Counting pairs by their shells: a lower bound on the ground-state energy of Ag²⁵⁺

In Ag²⁵⁺, 22 electrons move around a fixed nucleus of charge Z = 47. In atomic units their nonrelativistic Hamiltonian is H = Σ h_i + Σ 1/r_ij, with h = −½∇² − Z/r and the second sum over the 231 pairs. We bound the ground-state energy E in the continuum, by reducing H to a function of how many electrons are in each hydrogenic shell. Working is shown rounded, but the final bounds have been verified in exact and interval arithmetic. Bounds on E are rounded outwards, and the windows between them come from the printed numbers. Some other working uses unrounded values, so its last digits may not match, and a number printed as zero may only be small.

The shells K, L, M, N, O, … of h have n = 1, 2, 3, 4, 5, …, levels −1104.5/n², and room for 2n² electrons. An electron in the continuum has h ≥ 0, so it does no better than one in a high shell. Without any repulsion the lowest occupation is K²L⁸M¹², with the energy −1104.5(2 + 8/4 + 12/9) = −5890.7. From above, the hydrogenic state 1s² 2s² 2p⁶ 3s² 3p⁶ 3d⁴ ⁵D adds a repulsion of 1172.9. Its orbitals do better with the separate charges 46.6 for 1s, 44.8 for 2s, 43 for 2p, 41.1 for 3s, 38.6 for 3p and 34.8 for 3d, made orthogonal in order of n, and give E ≤ −4812.4.

A constant repulsion for each type of pair
Name a pair's type A by its two shells, and let Π_A project on the antisymmetric pair states of that type. Let r_A be the largest eigenvalue of r₁₂ within A, and c_AB the norm of its block between A and B. If a state has parts a and b of those types, then with any positive weights y, 2|a||b| ≤ (y_B/y_A)|a|² + (y_A/y_B)|b|². So on any chosen set of types, the matrix of r₁₂ is at most Σ d_A Π_A, with d_A = r_A + Σ c_AB y_B/y_A summed over the other chosen types. Bazley's inequality says that 1/r₁₂ is at least the inverse of that matrix. So 1/r₁₂ ≥ Σ Π_A/d_A, and pairs of the other types keep no repulsion. Then E is at least the lowest energy of any occupation of the shells. Electrons beyond the shells of those types do best to fill the next shells in order, so we consider only occupations in which they do. Each type that we add raises the d of the others.

We quote r and c for Z = 1, rounded up, so that a pair's repulsion is Z/d. Roughly, r² is the sum of the two shells' mean square radii, and the root mean square radius of an s orbital is n√((5n² + 1)/2), or 1.73 for K, 6.48 for L, 14.4 for M and 25.5 for N. If only one occupation mattered, with p_A pairs of type A, the best y_A would be proportional to √p_A/d_A. For each try we optimize the weights against all occupations, to two digits and between 0.000001 and 1.

To choose which types to try at each step, we take the four lowest occupations, less any that lie above the lowest by more than 3% of the window between our two bounds. We rank the types that keep no repulsion in them by their total number of pairs divided by √(n⁴ + n′⁴), a rough measure of r for the shells n and n′. We try adding each of the top three, and the top two together, as far as there are that many. We stop when nothing is left to try, or when every try gains under 0.6% of the window (1.2% if it adds two types).

Start
Take the types that occur in K²L⁸M¹².
type | r | c to the types above | y
KK | 2.19 | – | 0.46
KL | 6.27 | 0.64 | 0.98
LL | 9.71 | 0.25, 0.88 | 0.71
KM | 13.62 | 0.27, 1.82, 0.41 | 0.54
LM | 16.81 | 0.16, 0.42, 2.49, 0.71 | 0.99
MM | 23.32 | 0.05, 0.16, 1.26, 0.40, 2.76 | 0.57
The lowest occupation is K²L⁸M¹², at −5890.7 + 47(1/4.66 + 16/8.73 + 28/15.88 + 24/19.42 + 96/21.06 + 66/30.38) = −5337.1. Next come K²L⁸M¹¹N at −5323.2 and K²L⁸M¹⁰N² at −5307.6. In K²L⁸M¹² the couplings cost most for LM, whose d is 16.81 + (0.16·0.46 + 0.42·0.98 + 2.49·0.71 + 0.71·0.54 + 2.76·0.57)/0.99 = 21.06.

Step 1
In K²L⁸M¹¹N, the pairs that keep no repulsion are 2 KN, 8 LN and 11 MN.

When both of a type's shells are full, each of its pair states is occupied exactly once, so the mean eigenvalue of r₁₂ can replace the largest. That follows from keeping the block of r₁₂ as a matrix and using the convexity of 1/x. The means are 5.55 for KL and 7.72 for LL.

Some couplings are forbidden by the Pauli principle. In K²L⁸M¹², a pair of type MM can't become LM. A pair's set of types may depend on the other electrons' shells, since those commute with everything that acts on the pair. So we can leave out any type for which they leave no room, and its coupling with it. An outer type then pays nothing for its coupling to a full inner shell, so the weights should fall steeply outwards, until an occupation with an inner hole comes down level with the lowest.
try | r | lowest occupations, within 1 | gain
add KN | 24.07 | K²L⁸M¹² | 0.0
add LN | 26.99 | K²L⁸M¹² | 0.0
add MN | 33.43 | K²L⁸M¹² | 0.0
add LN and MN | 26.99 and 33.43 | K²L⁸M¹² | 0.0
use the means | – | K²L⁸M¹² | 21.0
drop the forbidden couplings | – | K²L⁸M¹² and K²L⁷M¹³ | 168.9
So we drop the forbidden couplings. The weights become 1 for KK, 0.005 for KL, 0.0000066 for LL, 0.0013 for KM, 0.0000035 for LM and 0.000001 for MM. The lowest occupation is K²L⁸M¹², at −5890.7 + 47(1/2.19 + 16/6.74 + 28/11.22 + 24/13.62 + 96/17.60 + 66/23.32) = −5168.2. Next come K²L⁷M¹³ at −5168.1 and K²L⁸M¹¹N at −5164.9. In K²L⁸M¹² the couplings cost most for LL, whose d is 9.71 + (2.49·0.0000035 + 1.26·0.000001)/0.0000066 = 11.22.

Step 2
In K²L⁸M¹¹N, the pairs that keep no repulsion are 2 KN, 8 LN and 11 MN.
try | r | lowest occupations, within 1 | gain
add KN | 24.07 | K²L⁸M¹² and K²L⁷M¹³ | 0.0
add LN | 26.99 | K²L⁸M¹² and K²L⁷M¹³ | −0.4
add MN | 33.43 | K²L⁸M¹² and K²L⁷M¹³ | −0.5
add LN and MN | 26.99 and 33.43 | K²L⁸M¹² and K²L⁷M¹³ | −0.6
use the means | – | K²L⁷M¹³ and K²L⁸M¹² | 18.8
A negative gain comes only from our limits on the weights, since a new type with y → 0 would cost nothing. So we use the means. The weights become 1 for KK, 0.0035 for KL, 0.0000032 for LL, 0.0013 for KM, 0.0000023 for LM and 0.000001 for MM. The lowest occupation is K²L⁷M¹³, at −5737.3 + 47(1/2.19 + 14/6.95 + 21/11.89 + 26/18.52 + 91/21.47 + 78/29.67) = −5149.4. Next come K²L⁸M¹² at −5149.2 and K²L⁸M¹¹N at −5145.4. In K²L⁷M¹³ the couplings cost most for LM, whose d is 16.81 + (2.49·0.0000032 + 2.76·0.000001)/0.0000023 = 21.47.

Step 3
In K²L⁸M¹¹N, the pairs that keep no repulsion are 2 KN, 8 LN and 11 MN.
try | r | lowest occupations, within 1 | gain
add KN | 24.07 | K²L⁷M¹³ and K²L⁸M¹² | 0.1
add LN | 26.99 | K²L⁷M¹³ and K²L⁸M¹² | −0.5
add MN | 33.43 | K²L⁷M¹³ and K²L⁸M¹² | −0.6
add LN and MN | 26.99 and 33.43 | K²L⁷M¹³ and K²L⁸M¹² | −0.7
The gain is small, so we stop.

The proof
These are the types that we have chosen.
type | r | c to the types above | y
KK | 2.19 | – | 1
KL | 6.27 | 0.64 | 0.0035
LL | 9.71 | 0.25, 0.88 | 0.0000032
KM | 13.62 | 0.27, 1.82, 0.41 | 0.0013
LM | 16.81 | 0.16, 0.42, 2.49, 0.71 | 0.0000023
MM | 23.32 | 0.05, 0.16, 1.26, 0.40, 2.76 | 0.000001
There are finitely many occupations to compare, and K²L⁷M¹³ is the lowest of them all. So −5149.5 ≤ E ≤ −4812.4, a window of 337.1.

Where the repulsion went
The hydrogenic state's repulsion is 1172.9. Replacing ⟨1/r₁₂⟩ by 1/⟨r₁₂⟩ in each of its pair states leaves 949.9. Using one distance for each type leaves 811.7. Paying for the couplings leaves 741.5. The occupation K²L⁷M¹³ then lies another 0.2 below K²L⁸M¹².

A second case, with the same method and notation
In Pd¹⁷⁺, 29 electrons move around a fixed nucleus of charge Z = 46. In atomic units their nonrelativistic Hamiltonian is H = Σ h_i + Σ 1/r_ij, with h = −½∇² − Z/r and the second sum over the 406 pairs. We bound the ground-state energy E in the continuum, by reducing H to a function of how many electrons are in each hydrogenic shell.

The shells K, L, M, N, O, … of h have n = 1, 2, 3, 4, 5, …, levels −1058/n², and room for 2n² electrons. Without any repulsion the lowest occupation is K²L⁸M¹⁸N, with the energy −1058(2 + 8/4 + 18/9 + 1/16) = −6414. From above, the hydrogenic state 1s² 2s² 2p⁶ 3s² 3p⁶ 3d¹⁰ 4s ²S adds a repulsion of 1809. Its orbitals do better with the separate charges 45.6 for 1s, 43.6 for 2s, 41.8 for 2p, 39.6 for 3s, 36.3 for 3p, 31 for 3d and 34.5 for 4s, made orthogonal in order of n, and give E ≤ −4812.

We quote r and c for Z = 1, rounded up, so that a pair's repulsion is Z/d. Roughly, r² is the sum of the two shells' mean square radii, and the root mean square radius of an s orbital is n√((5n² + 1)/2), or 1.73 for K, 6.48 for L, 14.4 for M, 25.5 for N and 39.7 for O.

Start
Take the types that occur in K²L⁸M¹⁸N.
type | r | c to the types above | y
KK | 2.19 | – | 0.36
KL | 6.27 | 0.64 | 0.75
LL | 9.71 | 0.25, 0.88 | 0.49
KM | 13.62 | 0.27, 1.82, 0.41 | 0.57
LM | 16.81 | 0.16, 0.42, 2.49, 0.71 | 1
MM | 23.32 | 0.05, 0.16, 1.26, 0.40, 2.76 | 0.76
KN | 24.07 | 0.17, 0.77, 0.20, 3.78, 0.36, 0.16 | 0.000001
LN | 26.99 | 0.10, 0.24, 1.05, 0.44, 3.80, 1.84, 0.73 | 0.000001
MN | 33.43 | 0.05, 0.12, 0.78, 0.21, 1.65, 5.37, 0.30, 2.25 | 0.032
The lowest occupation is K²L⁸M¹⁸N, at −6414 + 46(1/4.85 + 16/9.26 + 28/18.80 + 36/18.33 + 144/20.96 + 153/28.47 + 2/3382524.80 + 8/6251727.72 + 18/231.59) = −5599. Next come K²L⁸M¹⁷N² at −5595 and K²L⁸M¹⁶N³ at −5589. In K²L⁸M¹⁸N the couplings cost most for LM, whose d is 16.81 + (0.16·0.36 + 0.42·0.75 + 2.49·0.49 + 0.71·0.57 + 2.76·0.76 + 0.36·0.000001 + 3.80·0.000001 + 1.65·0.032)/1 = 20.96.

Step 1
In K²L⁸M¹⁷N², the pairs that keep no repulsion are 1 NN.

When both of a type's shells are full, each of its pair states is occupied exactly once, so the mean eigenvalue of r₁₂ can replace the largest. The means are 5.55 for KL, 7.72 for LL, 11.62 for KM, 12.74 for LM and 16.51 for MM.

Some couplings are forbidden by the Pauli principle. In K²L⁸M¹⁸N, a pair of type MN can't become MM.
try | r | lowest occupations, within 2 | gain
add NN | 42.95 | K²L⁸M¹⁸N | 0
use the means | – | K²L⁸M¹⁷N² | 26
drop the forbidden couplings | – | K²L⁸M¹⁷N² and K²L⁷M¹⁷N³ | 215
So we drop the forbidden couplings. The weights become 1 for KK, 0.0079 for KL, 0.000014 for LL, 0.0032 for KM, 0.000012 for LM, 0.0000054 for MM, 0.00019 for KN, 0.000001 for LN and 0.0000012 for MN. The lowest occupation is K²L⁸M¹⁷N², at −6363 + 46(1/2.19 + 16/7.03 + 28/11.99 + 34/13.85 + 136/18.53 + 136/24.51 + 4/87.74 + 16/75.29 + 34/57.59) = −5385. Next come K²L⁷M¹⁷N³ at −5385 and K²L⁸M¹⁷NO at −5380. In K²L⁸M¹⁷N² the couplings cost most for LM, whose d is 16.81 + (2.76·0.0000054 + 3.80·0.000001 + 1.65·0.0000012)/0.000012 = 18.53.

Step 2
In K²L⁸M¹⁷N², the pairs that keep no repulsion are 1 NN.
try | r | lowest occupations, within 2 | gain
add NN | 42.95 | K²L⁷M¹⁷N³ and K²L⁸M¹⁷N² | 0
add LO | 40.34 | K²L⁸M¹⁷N² and K²L⁷M¹⁷N³ | 0
add MO | 46.49 | K²L⁸M¹⁷N² and K²L⁷M¹⁷N³ | 0
add LO and MO | 40.34 and 46.49 | K²L⁷M¹⁷N³ and K²L⁸M¹⁷N² | −1
use the means | – | K²L⁷M¹⁷N³ and K²L⁸M¹⁷N² | 14
A negative gain comes only from our limits on the weights, since a new type with y → 0 would cost nothing. So we use the means. The weights become 1 for KK, 0.0064 for KL, 0.000011 for LL, 0.0034 for KM, 0.000011 for LM, 0.0000068 for MM, 0.00022 for KN, 0.000001 for LN and 0.0000017 for MN. The lowest occupation is K²L⁷M¹⁷N³, at −6164 + 46(1/2.20 + 14/7.27 + 21/12.42 + 34/17.29 + 119/21.61 + 136/29.40 + 6/104.91 + 21/84.17 + 51/66.91) = −5371. Next come K²L⁸M¹⁷N² at −5371 and K²L⁸M¹⁶N³ at −5368. In K²L⁷M¹⁷N³ the couplings cost most for LM, whose d is 16.81 + (2.49·0.000011 + 2.76·0.0000068 + 3.80·0.000001 + 1.65·0.0000017)/0.000011 = 21.61.

Step 3
In K²L⁷M¹⁷N³, the pairs that keep no repulsion are 3 NN.
try | r | lowest occupations, within 2 | gain
add NN | 42.95 | K²L⁸M¹⁷N² and K²L⁷M¹⁷N³ | 0
add LO | 40.34 | K²L⁷M¹⁷N³ and K²L⁸M¹⁷N² | 0
add MO | 46.49 | K²L⁸M¹⁷N² and K²L⁷M¹⁷N³ | −1
add LO and MO | 40.34 and 46.49 | K²L⁷M¹⁷N³ and K²L⁸M¹⁷N² | −1
Nothing here helps, so we stop.

The proof
These are the types that we have chosen.
type | r | c to the types above | y
KK | 2.19 | – | 1
KL | 6.27 | 0.64 | 0.0064
LL | 9.71 | 0.25, 0.88 | 0.000011
KM | 13.62 | 0.27, 1.82, 0.41 | 0.0034
LM | 16.81 | 0.16, 0.42, 2.49, 0.71 | 0.000011
MM | 23.32 | 0.05, 0.16, 1.26, 0.40, 2.76 | 0.0000068
KN | 24.07 | 0.17, 0.77, 0.20, 3.78, 0.36, 0.16 | 0.00022
LN | 26.99 | 0.10, 0.24, 1.05, 0.44, 3.80, 1.84, 0.73 | 0.000001
MN | 33.43 | 0.05, 0.12, 0.78, 0.21, 1.65, 5.37, 0.30, 2.25 | 0.0000017
There are finitely many occupations to compare, and K²L⁷M¹⁷N³ is the lowest of them all. So −5372 ≤ E ≤ −4812, a window of 560.

Where the repulsion went
The hydrogenic state's repulsion is 1809. Replacing ⟨1/r₁₂⟩ by 1/⟨r₁₂⟩ in each of its pair states leaves 1474. Using one distance for each type leaves 1451. Paying for the couplings leaves 1390. The occupation K²L⁷M¹⁷N³ then lies another 347 below K²L⁸M¹⁸N.

A third case, with the same method and notation
In Ag¹²⁺, 35 electrons move around a fixed nucleus of charge Z = 47. In atomic units their nonrelativistic Hamiltonian is H = Σ h_i + Σ 1/r_ij, with h = −½∇² − Z/r and the second sum over the 595 pairs. We bound the ground-state energy E in the continuum, by reducing H to a function of how many electrons are in each hydrogenic shell.

The shells K, L, M, N, O, … of h have n = 1, 2, 3, 4, 5, …, levels −1104.5/n², and room for 2n² electrons. Without any repulsion the lowest occupation is K²L⁸M¹⁸N⁷, with the energy −1104.5(2 + 8/4 + 18/9 + 7/16) = −7110. From above, the hydrogenic state 1s² 2s² 2p⁶ 3s² 3p⁶ 3d¹⁰ 4s² 4p⁵ ²P° adds a repulsion of 2278. Its orbitals do better with the separate charges 46.5 for 1s, 44.6 for 2s, 42.7 for 2p, 40.7 for 3s, 37.6 for 3p, 31.8 for 3d, 34.9 for 4s and 31.3 for 4p, made orthogonal in order of n, and give E ≤ −5124.

Start
Take the types that occur in K²L⁸M¹⁸N⁷.
type | r | c to the types above | y
KK | 2.19 | – | 0.37
KL | 6.27 | 0.64 | 0.79
LL | 9.71 | 0.25, 0.88 | 0.5
KM | 13.62 | 0.27, 1.82, 0.41 | 0.57
LM | 16.81 | 0.16, 0.42, 2.49, 0.71 | 1
MM | 23.32 | 0.05, 0.16, 1.26, 0.40, 2.76 | 0.72
KN | 24.07 | 0.17, 0.77, 0.20, 3.78, 0.36, 0.16 | 0.1
LN | 26.99 | 0.10, 0.24, 1.05, 0.44, 3.80, 1.84, 0.73 | 0.2
MN | 33.43 | 0.05, 0.12, 0.78, 0.21, 1.65, 5.37, 0.30, 2.25 | 0.36
NN | 42.95 | 0.02, 0.05, 0.26, 0.11, 0.64, 3.13, 0.25, 1.17, 5.63 | 0.031
The occupation K²L⁸M¹⁸N⁷ now has the energy −7110 + 47(1/4.99 + 16/9.33 + 28/19.58 + 36/19.38 + 144/22.25 + 153/31.90 + 14/60.70 + 56/62.22 + 126/52.30 + 21/217.76) = −6165. The lowest occupation is K²L⁸M¹⁸N⁶O, at −7085 + 47(1/4.99 + 16/9.33 + 28/19.58 + 36/19.38 + 144/22.25 + 153/31.90 + 12/60.70 + 48/62.22 + 108/52.30 + 15/217.76) = −6165. Next come K²L⁸M¹⁸N⁵O² at −6165 and K²L⁸M¹⁸N⁷ at −6165. In K²L⁸M¹⁸N⁶O the couplings cost most for LM, whose d is 16.81 + (0.16·0.37 + 0.42·0.79 + 2.49·0.5 + 0.71·0.57 + 2.76·0.72 + 0.36·0.1 + 3.80·0.2 + 1.65·0.36 + 0.64·0.031)/1 = 22.25.

Step 1
In K²L⁸M¹⁸N⁶O, the pairs that keep no repulsion are 2 KO, 8 LO, 18 MO and 6 NO.

When both of a type's shells are full, each of its pair states is occupied exactly once, so the mean eigenvalue of r₁₂ can replace the largest. The means are 5.55 for KL, 7.72 for LL, 11.62 for KM, 12.74 for LM and 16.51 for MM.

Some couplings are forbidden by the Pauli principle. In K²L⁸M¹⁸N⁷, a pair of type NN can't become MN.
try | r | lowest occupations, within 2 | gain
add LO | 40.34 | K²L⁸M¹⁸N⁶O, K²L⁸M¹⁸N⁷, K²L⁸M¹⁸N⁵O² and 2 more | 0
add MO | 46.49 | K²L⁸M¹⁸N⁷, K²L⁸M¹⁸N⁶O, K²L⁸M¹⁸N⁵O² and 2 more | 1
add NO | 56.08 | K²L⁸M¹⁸N⁷, K²L⁸M¹⁸N⁶O, K²L⁸M¹⁸O⁷ and 5 more | 0
add LO and MO | 40.34 and 46.49 | K²L⁸M¹⁸N⁷, K²L⁸M¹⁸N⁶O, K²L⁸M¹⁸N⁵O² and 2 more | 1
use the means | – | K²L⁸M¹⁷N⁶O², K²L⁸M¹⁷N⁵O³, K²L⁸M¹⁷N⁷O and 4 more | 43
drop the forbidden couplings | – | K²L⁷M¹⁷N⁹, K²L⁸M¹⁷NO⁷, K²L⁸M¹⁷O⁸ and 4 more | 247
So we drop the forbidden couplings. The weights become 1 for KK, 0.0076 for KL, 0.000032 for LL, 0.0027 for KM, 0.000024 for LM, 0.000012 for MM, 0.00037 for KN, 0.0000037 for LN, 0.0000043 for MN and 0.000001 for NN. The lowest occupation is K²L⁷M¹⁷N⁹, at −6849 + 47(1/2.20 + 14/6.96 + 21/11.81 + 34/19.27 + 119/22.42 + 136/31.59 + 18/67.50 + 63/63.65 + 153/60.87 + 36/86.85) = −5919. Next come K²L⁸M¹⁷NO⁷ at −5918 and K²L⁸M¹⁷O⁸ at −5918. In K²L⁷M¹⁷N⁹ the couplings cost most for MN, whose d is 33.43 + (1.65·0.000024 + 5.37·0.000012 + 2.25·0.0000037 + 5.63·0.000001)/0.0000043 = 60.87.

Step 2
In K²L⁸M¹⁷NO⁷, the pairs that keep no repulsion are 14 KO, 56 LO, 119 MO, 7 NO and 21 OO.
try | r | lowest occupations, within 2 | gain
add LO | 40.34 | K²L⁸M¹⁷N³O⁵, K²L⁸M¹⁷N⁴O⁴, K²L⁷M¹⁷N⁹ and 5 more | 11
add MO | 46.49 | K²L⁷M¹⁷N⁹, K²L⁸M¹⁷N⁵O³, K²L⁸M¹⁷N⁶O² and 3 more | 15
add OO | 68.59 | K²L⁷M¹⁷N⁸O, K²L⁸M¹⁷N²O⁶, K²L⁷M¹⁷N⁹ and 5 more | 4
add LO and MO | 40.34 and 46.49 | K²L⁷M¹⁷N⁹, K²L⁸M¹⁷N⁵O³, K²L⁸M¹⁷N⁶O² and 4 more | 15
use the means | – | K²L⁷M¹⁷N⁸O, K²L⁸M¹⁷O⁸, K²L⁷M¹⁷N⁷O² and 5 more | 17
So we use the means. The weights become 1 for KK, 0.0051 for KL, 0.000022 for LL, 0.0023 for KM, 0.000019 for LM, 0.000012 for MM, 0.00036 for KN, 0.0000032 for LN, 0.0000044 for MN and 0.000001 for NN. The lowest occupation is K²L⁷M¹⁷N⁸O, at −6825 + 47(1/2.19 + 14/7.15 + 21/12.18 + 34/18.26 + 119/22.49 + 136/30.41 + 16/59.16 + 56/60.23 + 136/58.12 + 28/83.63) = −5902. Next come K²L⁸M¹⁷O⁸ at −5902 and K²L⁷M¹⁷N⁷O² at −5901. In K²L⁷M¹⁷N⁸O the couplings cost most for LM, whose d is 16.81 + (2.49·0.000022 + 2.76·0.000012 + 3.80·0.0000032 + 1.65·0.0000044 + 0.64·0.000001)/0.000019 = 22.49.

Step 3
In K²L⁷M¹⁷N⁸O, the pairs that keep no repulsion are 2 KO, 7 LO, 17 MO and 8 NO.
try | r | lowest occupations, within 2 | gain
add KO | 37.54 | K²L⁷M¹⁷N⁸O, K²L⁸M¹⁷NO⁷, K²L⁸M¹⁷O⁸ and 5 more | 4
add LO | 40.34 | K²L⁷M¹⁷N⁹, K²L⁸M¹⁷N³O⁵, K²L⁸M¹⁷N²O⁶ and 5 more | 9
add MO | 46.49 | K²L⁷M¹⁷N⁹, K²L⁸M¹⁷N⁴O⁴, K²L⁸M¹⁷N⁵O³ and 5 more | 12
add LO and MO | 40.34 and 46.49 | K²L⁸M¹⁷N⁴O⁴, K²L⁷M¹⁷N⁹, K²L⁸M¹⁷N⁵O³ and 5 more | 12
Going by the gain for each type added, we add MO. Of the chosen types, it couples most to MN (c = 6.73) and NN (c = 4.39). The weights become 1 for KK, 0.005 for KL, 0.000022 for LL, 0.0024 for KM, 0.00002 for LM, 0.000013 for MM, 0.00064 for KN, 0.0000057 for LN, 0.0000069 for MN, 0.0000015 for NN and 0.000001 for MO. The lowest occupation is K²L⁷M¹⁷N⁹, at −6849 + 47(1/2.19 + 14/7.25 + 21/12.53 + 34/18.43 + 119/23.09 + 136/31.75 + 18/44.28 + 63/47.72 + 153/52.39 + 36/84.75) = −5890. Next come K²L⁸M¹⁷N⁴O⁴ at −5890 and K²L⁸M¹⁷N⁵O³ at −5890.

Step 4
In K²L⁸M¹⁷N⁴O⁴, the pairs that keep no repulsion are 8 KO, 32 LO, 16 NO and 6 OO.
try | r | lowest occupations, within 2 | gain
add KO | 37.54 | K²L⁷M¹⁷N⁹, K²L⁸M¹⁷N⁴O⁴, K²L⁸M¹⁷N⁵O³ and 5 more | 0
add LO | 40.34 | K²L⁸M¹⁷N⁴O⁴, K²L⁷M¹⁷N⁹, K²L⁸M¹⁷N⁵O³ and 5 more | 0
add NO | 56.08 | K²L⁸M¹⁷N⁴O⁴, K²L⁷M¹⁷N⁹, K²L⁸M¹⁷N⁵O³ and 5 more | 0
add LO and NO | 40.34 and 56.08 | K²L⁷M¹⁷N⁹, K²L⁸M¹⁷N⁵O³, K²L⁸M¹⁷N⁴O⁴ and 6 more | 0
The gain is small, so we stop.

The proof
These are the types that we have chosen.
type | r | c to the types above | y
KK | 2.19 | – | 1
KL | 6.27 | 0.64 | 0.005
LL | 9.71 | 0.25, 0.88 | 0.000022
KM | 13.62 | 0.27, 1.82, 0.41 | 0.0024
LM | 16.81 | 0.16, 0.42, 2.49, 0.71 | 0.00002
MM | 23.32 | 0.05, 0.16, 1.26, 0.40, 2.76 | 0.000013
KN | 24.07 | 0.17, 0.77, 0.20, 3.78, 0.36, 0.16 | 0.00064
LN | 26.99 | 0.10, 0.24, 1.05, 0.44, 3.80, 1.84, 0.73 | 0.0000057
MN | 33.43 | 0.05, 0.12, 0.78, 0.21, 1.65, 5.37, 0.30, 2.25 | 0.0000069
NN | 42.95 | 0.02, 0.05, 0.26, 0.11, 0.64, 3.13, 0.25, 1.17, 5.63 | 0.0000015
MO | 46.49 | 0.03, 0.09, 0.47, 0.14, 0.90, 2.18, 0.19, 1.77, 6.73, 4.39 | 0.000001
There are finitely many occupations to compare, and K²L⁷M¹⁷N⁹ is the lowest of them all. So −5890 ≤ E ≤ −5124, a window of 766.

Where the repulsion went
The hydrogenic state's repulsion is 2278. Replacing ⟨1/r₁₂⟩ by 1/⟨r₁₂⟩ in each of its pair states leaves 1850. Using one distance for each type leaves 1765. Paying for the couplings leaves 1595. The occupation K²L⁷M¹⁷N⁹ then lies another 374 below K²L⁸M¹⁸N⁷.

A fourth case, with the same method and notation
In Ag¹¹⁺, 36 electrons move around a fixed nucleus of charge Z = 47. In atomic units their nonrelativistic Hamiltonian is H = Σ h_i + Σ 1/r_ij, with h = −½∇² − Z/r and the second sum over the 630 pairs. We bound the ground-state energy E in the continuum, by reducing H to a function of how many electrons are in each hydrogenic shell.

The shells K, L, M, N, O, … of h have n = 1, 2, 3, 4, 5, …, levels −1104.5/n², and room for 2n² electrons. Without any repulsion the lowest occupation is K²L⁸M¹⁸N⁸, with the energy −1104.5(2 + 8/4 + 18/9 + 8/16) = −7179. From above, the hydrogenic state 1s² 2s² 2p⁶ 3s² 3p⁶ 3d¹⁰ 4s² 4p⁶ ¹S adds a repulsion of 2357. Its orbitals do better with the separate charges 46.5 for 1s, 44.6 for 2s, 42.7 for 2p, 40.6 for 3s, 37.6 for 3p, 31.7 for 3d, 34.8 for 4s and 31.1 for 4p, made orthogonal in order of n, and give E ≤ −5132.

Start
Take the types that occur in K²L⁸M¹⁸N⁸.
type | r | c to the types above | y
KK | 2.19 | – | 0.37
KL | 6.27 | 0.64 | 0.79
LL | 9.71 | 0.25, 0.88 | 0.5
KM | 13.62 | 0.27, 1.82, 0.41 | 0.57
LM | 16.81 | 0.16, 0.42, 2.49, 0.71 | 1
MM | 23.32 | 0.05, 0.16, 1.26, 0.40, 2.76 | 0.72
KN | 24.07 | 0.17, 0.77, 0.20, 3.78, 0.36, 0.16 | 0.1
LN | 26.99 | 0.10, 0.24, 1.05, 0.44, 3.80, 1.84, 0.73 | 0.2
MN | 33.43 | 0.05, 0.12, 0.78, 0.21, 1.65, 5.37, 0.30, 2.25 | 0.36
NN | 42.95 | 0.02, 0.05, 0.26, 0.11, 0.64, 3.13, 0.25, 1.17, 5.63 | 0.031
The occupation K²L⁸M¹⁸N⁸ now has the energy −7179 + 47(1/4.99 + 16/9.33 + 28/19.58 + 36/19.38 + 144/22.25 + 153/31.90 + 16/60.70 + 64/62.22 + 144/52.30 + 28/217.76) = −6209. The lowest occupation is K²L⁸M¹⁸N⁶O², at −7130 + 47(1/4.99 + 16/9.33 + 28/19.58 + 36/19.38 + 144/22.25 + 153/31.90 + 12/60.70 + 48/62.22 + 108/52.30 + 15/217.76) = −6210. Next come K²L⁸M¹⁸N⁵O³ at −6210 and K²L⁸M¹⁸N⁷O at −6209. In K²L⁸M¹⁸N⁶O² the couplings cost most for LM, whose d is 16.81 + (0.16·0.37 + 0.42·0.79 + 2.49·0.5 + 0.71·0.57 + 2.76·0.72 + 0.36·0.1 + 3.80·0.2 + 1.65·0.36 + 0.64·0.031)/1 = 22.25.

Step 1
In K²L⁸M¹⁸N⁶O², the pairs that keep no repulsion are 4 KO, 16 LO, 36 MO, 12 NO and 1 OO.

When both of a type's shells are full, each of its pair states is occupied exactly once, so the mean eigenvalue of r₁₂ can replace the largest. The means are 5.55 for KL, 7.72 for LL, 11.62 for KM, 12.74 for LM and 16.51 for MM.

Some couplings are forbidden by the Pauli principle. In K²L⁸M¹⁸N⁸, a pair of type NN can't become MN.
try | r | lowest occupations, within 2 | gain
add LO | 40.34 | K²L⁸M¹⁸N⁷O, K²L⁸M¹⁸N⁶O², K²L⁸M¹⁸N⁸ and 3 more | 2
add MO | 46.49 | K²L⁸M¹⁸N⁷O, K²L⁸M¹⁸N⁸, K²L⁸M¹⁸N⁶O² and 1 more | 3
add NO | 56.08 | K²L⁸M¹⁸N⁶O², K²L⁸M¹⁸N⁷O, K²L⁸M¹⁸N⁵O³ and 6 more | 1
add LO and MO | 40.34 and 46.49 | K²L⁸M¹⁸N⁷O, K²L⁸M¹⁸N⁸, K²L⁸M¹⁸N⁶O² and 1 more | 3
use the means | – | K²L⁸M¹⁷N⁶O³, K²L⁸M¹⁷N⁵O⁴, K²L⁸M¹⁷N⁷O² and 5 more | 43
drop the forbidden couplings | – | K²L⁸M¹⁷NO⁸, K²L⁷M¹⁷N¹⁰, K²L⁸M¹⁷O⁹ and 4 more | 247
So we drop the forbidden couplings. The weights become 1 for KK, 0.0059 for KL, 0.000029 for LL, 0.0021 for KM, 0.000022 for LM, 0.000011 for MM, 0.00029 for KN, 0.0000033 for LN, 0.0000039 for MN and 0.000001 for NN. The lowest occupation is K²L⁸M¹⁷NO⁸, at −6927 + 47(1/2.19 + 16/6.96 + 28/11.83 + 34/14.14 + 136/19.08 + 136/25.51 + 2/51.45 + 8/55.34 + 17/50.02) = −5963. Next come K²L⁷M¹⁷N¹⁰ at −5963 and K²L⁸M¹⁷O⁹ at −5963. In K²L⁸M¹⁷NO⁸ the couplings cost most for LM, whose d is 16.81 + (2.76·0.000011 + 3.80·0.0000033 + 1.65·0.0000039 + 0.64·0.000001)/0.000022 = 19.08.

Step 2
In K²L⁸M¹⁷NO⁸, the pairs that keep no repulsion are 16 KO, 64 LO, 136 MO, 8 NO and 28 OO.
try | r | lowest occupations, within 2 | gain
add LO | 40.34 | K²L⁷M¹⁷N¹⁰, K²L⁸M¹⁷N⁴O⁵, K²L⁸M¹⁷N³O⁶ and 5 more | 15
add MO | 46.49 | K²L⁸M¹⁷N⁶O³, K²L⁷M¹⁷N¹⁰, K²L⁸M¹⁷N⁵O⁴ and 4 more | 21
add OO | 68.59 | K²L⁸M¹⁷N²O⁷, K²L⁷M¹⁷N⁸O², KL⁸M¹⁸N⁹ and 6 more | 6
add LO and MO | 40.34 and 46.49 | K²L⁸M¹⁷N⁷O², K²L⁸M¹⁷N⁶O³, K²L⁷M¹⁷N¹⁰ and 2 more | 22
use the means | – | K²L⁷M¹⁷N⁸O², K²L⁷M¹⁷N⁷O³, K²L⁸M¹⁷O⁹ and 6 more | 17
Going by the gain for each type added, we add MO. Of the chosen types, it couples most to MN (c = 6.73) and NN (c = 4.39). The weights become 1 for KK, 0.0044 for KL, 0.000023 for LL, 0.0017 for KM, 0.000019 for LM, 0.0000095 for MM, 0.00046 for KN, 0.0000056 for LN, 0.0000053 for MN, 0.0000012 for NN and 0.000001 for MO. The lowest occupation is K²L⁸M¹⁷N⁶O³, at −7051 + 47(1/2.19 + 16/7.06 + 28/12.24 + 34/14.65 + 136/19.86 + 136/26.94 + 12/38.04 + 48/42.58 + 102/45.60 + 15/71.47 + 51/108.14) = −5942. Next come K²L⁷M¹⁷N¹⁰ at −5942 and K²L⁸M¹⁷N⁵O⁴ at −5942.

Step 3
In K²L⁸M¹⁷N⁶O³, the pairs that keep no repulsion are 6 KO, 24 LO, 18 NO and 3 OO.
try | r | lowest occupations, within 2 | gain
add KO | 37.54 | K²L⁷M¹⁷N¹⁰, K²L⁸M¹⁷N⁶O³, K²L⁸M¹⁷N⁵O⁴ and 5 more | 0
add LO | 40.34 | K²L⁸M¹⁷N⁷O², K²L⁸M¹⁷N⁶O³, K²L⁷M¹⁷N¹⁰ and 2 more | 1
add NO | 56.08 | K²L⁸M¹⁷N⁶O³, K²L⁷M¹⁷N¹⁰, K²L⁸M¹⁷N⁵O⁴ and 9 more | 1
add LO and NO | 40.34 and 56.08 | K²L⁷M¹⁷N¹⁰, K²L⁸M¹⁷N⁷O², K²L⁸M¹⁷N⁶O³ and 6 more | 2
use the means | – | K²L⁷M¹⁷N¹⁰, K²L⁸M¹⁷N⁵O⁴, K²L⁸M¹⁷N⁴O⁵ and 5 more | 14
So we use the means. The weights become 1 for KK, 0.0037 for KL, 0.000018 for LL, 0.0017 for KM, 0.000017 for LM, 0.000011 for MM, 0.0005 for KN, 0.0000051 for LN, 0.000006 for MN, 0.0000015 for NN and 0.000001 for MO. The lowest occupation is K²L⁷M¹⁷N¹⁰, at −6918 + 47(1/2.19 + 14/7.22 + 21/12.67 + 34/18.70 + 119/23.06 + 136/31.99 + 20/42.64 + 70/46.70 + 170/52.39 + 45/79.63) = −5929. Next come K²L⁸M¹⁷N⁵O⁴ at −5929 and K²L⁸M¹⁷N⁴O⁵ at −5928. In K²L⁷M¹⁷N¹⁰ the couplings cost most for LM, whose d is 16.81 + (2.49·0.000018 + 2.76·0.000011 + 3.80·0.0000051 + 1.65·0.000006 + 0.64·0.0000015 + 0.90·0.000001)/0.000017 = 23.06.

Step 4
In K²L⁸M¹⁷N⁵O⁴, the pairs that keep no repulsion are 8 KO, 32 LO, 20 NO and 6 OO.
try | r | lowest occupations, within 2 | gain
add KO | 37.54 | K²L⁷M¹⁷N¹⁰, K²L⁸M¹⁷N⁵O⁴, K²L⁸M¹⁷N⁴O⁵ and 6 more | 0
add LO | 40.34 | K²L⁷M¹⁷N¹⁰, K²L⁸M¹⁷N⁵O⁴, K²L⁸M¹⁷N⁶O³ and 4 more | 1
add NO | 56.08 | K²L⁷M¹⁷N¹⁰, K²L⁸M¹⁷N⁵O⁴, K²L⁸M¹⁷N⁴O⁵ and 5 more | 0
add LO and NO | 40.34 and 56.08 | K²L⁷M¹⁷N¹⁰, K²L⁸M¹⁷N⁵O⁴, K²L⁸M¹⁷N⁶O³ and 6 more | 1
The gain is small, so we stop.

The proof
These are the types that we have chosen.
type | r | c to the types above | y
KK | 2.19 | – | 1
KL | 6.27 | 0.64 | 0.0037
LL | 9.71 | 0.25, 0.88 | 0.000018
KM | 13.62 | 0.27, 1.82, 0.41 | 0.0017
LM | 16.81 | 0.16, 0.42, 2.49, 0.71 | 0.000017
MM | 23.32 | 0.05, 0.16, 1.26, 0.40, 2.76 | 0.000011
KN | 24.07 | 0.17, 0.77, 0.20, 3.78, 0.36, 0.16 | 0.0005
LN | 26.99 | 0.10, 0.24, 1.05, 0.44, 3.80, 1.84, 0.73 | 0.0000051
MN | 33.43 | 0.05, 0.12, 0.78, 0.21, 1.65, 5.37, 0.30, 2.25 | 0.000006
NN | 42.95 | 0.02, 0.05, 0.26, 0.11, 0.64, 3.13, 0.25, 1.17, 5.63 | 0.0000015
MO | 46.49 | 0.03, 0.09, 0.47, 0.14, 0.90, 2.18, 0.19, 1.77, 6.73, 4.39 | 0.000001
There are finitely many occupations to compare, and K²L⁷M¹⁷N¹⁰ is the lowest of them all. So −5929 ≤ E ≤ −5132, a window of 797.

Where the repulsion went
The hydrogenic state's repulsion is 2357. Replacing ⟨1/r₁₂⟩ by 1/⟨r₁₂⟩ in each of its pair states leaves 1913. Using one distance for each type leaves 1816. Paying for the couplings leaves 1634. The occupation K²L⁷M¹⁷N¹⁰ then lies another 383 below K²L⁸M¹⁸N⁸.